A sum of squares for a compass model on an infinite three-leg ladder

Each site has a spin ½ with Pauli matrices X, Y, Z, and a string is a product of these. H is the sum of h over all shifts of the site numbers by multiples of 3. Enclose the ground-state energy per cell, e₀, for
  h = −3Y₁Y₂ + X₁X₄ − 3Z₂Z₃ + X₂X₅ + X₃X₆

Bounds are rounded outwards (lower ones down, upper ones up). Unless stated otherwise, percentages come from the rounded numbers as printed.

Giving each term its own lowest eigenvalue, e₀ ≥ −9. The aim is to write the energy as a constant plus squares A†A, whose means cannot be negative. H is unchanged by shifts. Average the ground state over them, and write ≃ between operators that then have equal means. In A†A, two strings with real coefficients leave a cross term only if they commute, and a relative factor i reverses that. Take
  A₁ = 2 + 6X₂X₅ − 4iY₁Z₂X₅ + 4iY₂Z₃X₅ − iZ₄Y₅X₇
    A₁†A₁ = 73 + 24X₂X₅ − 48Y₁Y₂ − 48Z₂Z₃ + 12X₂Z₄Z₅X₇
  A₂ = 4 − 4Y₄Y₅ + 2X₄X₇ + iX₂Y₄Z₅ + 2iY₄X₅Z₆
    A₂†A₂ = 41 − 32Y₄Y₅ + 16X₄X₇ + 8X₂X₅ − 16Z₅Z₆ − 4X₂Z₄Z₅X₇ − 8Z₄X₅Z₆X₇ ≃ 41 − 32Y₁Y₂ + 16X₁X₄ + 8X₂X₅ − 16Z₂Z₃ − 4X₂Z₄Z₅X₇ − 8Z₁X₂Z₃X₄
  A₃ = 2 − 3Z₅Z₆ − 2iX₃Z₅Y₆ − iZ₄Y₅X₇
    A₃†A₃ = 18 − 12Z₅Z₆ + 12X₃X₆ + 6Z₄X₅Z₆X₇ ≃ 18 − 12Z₂Z₃ + 12X₃X₆ + 6Z₁X₂Z₃X₄
Let W = A₁†A₁ + 3A₂†A₂ + 4A₃†A₃, and compare it with the energy term by term:
operator | coefficient in W | in 48h
Y₁Y₂ | −48 + 3·(−32) = −144 | −144
X₁X₄ | 3·16 = 48 | 48
Z₂Z₃ | −48 + 3·(−16) + 4·(−12) = −144 | −144
X₂X₅ | 24 + 3·8 = 48 | 48
X₃X₆ | 4·12 = 48 | 48
X₂Z₄Z₅X₇ | 12 + 3·(−4) = 0 | 0
Z₁X₂Z₃X₄ | 3·(−8) + 4·6 = 0 | 0
1 | 73 + 3·41 + 4·18 = 268 | 0
So 48h ≃ W − 268. As ⟨W⟩ ≥ 0, e₀ ≥ −67/12 ≥ −5.5834.

For an upper bound, take these blocks side by side (unnormalized, with Z = 1 on ↑), repeated every six sites:
  7|↑↑↑⟩ − 4|↑↑↓⟩ + |↑↓↑⟩ − 3|↑↓↓⟩ − 4|↓↑↑⟩ + |↓↑↓⟩ − 4|↓↓↑⟩ + 7|↓↓↓⟩ on sites 1, 2 and 3, with ⟨X₁⟩ = −114/157, ⟨X₂⟩ = 84/157, ⟨X₃⟩ = −126/157, ⟨Y₁Y₂⟩ = 98/157, ⟨Z₂Z₃⟩ = 89/157
  6|↑↑↑⟩ + 3|↑↑↓⟩ − 2|↑↓↓⟩ + 4|↓↑↑⟩ + |↓↑↓⟩ − 3|↓↓↑⟩ − 5|↓↓↓⟩ on sites 4, 5 and 6, with ⟨X₄⟩ = ⟨X₆⟩ = 37/50, ⟨X₅⟩ = −23/50, ⟨Y₄Y₅⟩ = ⟨Z₅Z₆⟩ = 31/50
A term's mean is the product of its parts' means in the blocks. The terms of h and of its shift by 3 give e₀ ≤ [−3·(98/157) + (−114/157)·(37/50) − 3·(89/157) + (84/157)·(−23/50) + (−126/157)·(37/50) − 3·(31/50) + (37/50)·(−114/157) − 3·(31/50) + (−23/50)·(84/157) + (37/50)·(−126/157)]/2 ≤ −5.0239.

Hence −5.5834 ≤ e₀ ≤ −5.0239, a gap of 11% of the trial energy's depth below the spectrum's mean (at 0). A ring of 12 sites gives −5.309 (uncertified). Of the unrounded lower bound's slack in that ring, in shares rounded to add up, the squares in turn hold 23%, 22%, 55%.